Bound states of a network with one attractive vertex and four leads

The wires are AB, AD, BC, CF, DE, FG of length 1; EG, FH of length 2. Half-infinite leads start at A, B, C and E. A continuous ψ has the energy ∫ψ′² + Σαψ(vertex)², with α = −1/2 at G; α = 0 at C, E, F and H; α = 1 at A and D; α = 2 at B. Count the levels λ = −κ² below the continuum, and bound them.

Bounds on λ and κ are rounded outwards (lower ones down, upper ones up).

For given vertex values, named after the vertices, the least energy is approached with ψ linear on the wires and nearly constant on the leads:

3A² + 4B² + 2C² + 3D² + 3E²/2 + 5F²/2 + G² + H²/2 − 2AB − 2AD − 2BC − 2CF − 2DE − EG − 2FG − FH
= (1/2)(H − F)² + 3(A − B/3 − D/3)² + (11/3)(B − 3C/11 − D/11)² + (19/11)(C − D/19 − 11F/19)² + (50/19)(D − 19E/50 − F/50)² + (28/25)(E − F/56 − 25G/56)² + (159/112)(F − 113G/159)² + (19/318)G².

No square is negative, so nothing lies below zero.

Cutting every wire at its midpoint lowers all levels, and forcing ψ = 0 at a vertex's neighbours raises the lowest. Either way, each attractive vertex is left at the centre of a star, whose κ solves one equation.

vertex | cut star | pinned star
G | κ[tanh(κ/2) + tanh(κ)] = 1/2, κ ≤ 0.602 | unbound: Σ1/ℓ = 3/2 ≥ 1/2

So the stars only exclude levels below −0.363.

With R the inverse of the zero-energy form's matrix, changing one α by −1/Rᵥᵥ makes that form singular, and a level passes through zero.

vertex | α | Rᵥᵥ | the count becomes
A | 1 | 12/19 | 1 for α < −7/12 ≈ −0.583
B | 2 | 12/19 | 1 for α < 5/12 ≈ 0.417
C | 0 | 72/19 | 1 for α < −19/72 ≈ −0.264
D | 1 | 21/19 | 1 for α < 2/21 ≈ 0.0952
E | 0 | 84/19 | 1 for α < −19/84 ≈ −0.226
F | 0 | 174/19 | 1 for α < −19/174 ≈ −0.109
G | −1/2 | 318/19 | 1 for α < −89/159 ≈ −0.560
H | 0 | 212/19 | 1 for α < −19/212 ≈ −0.0896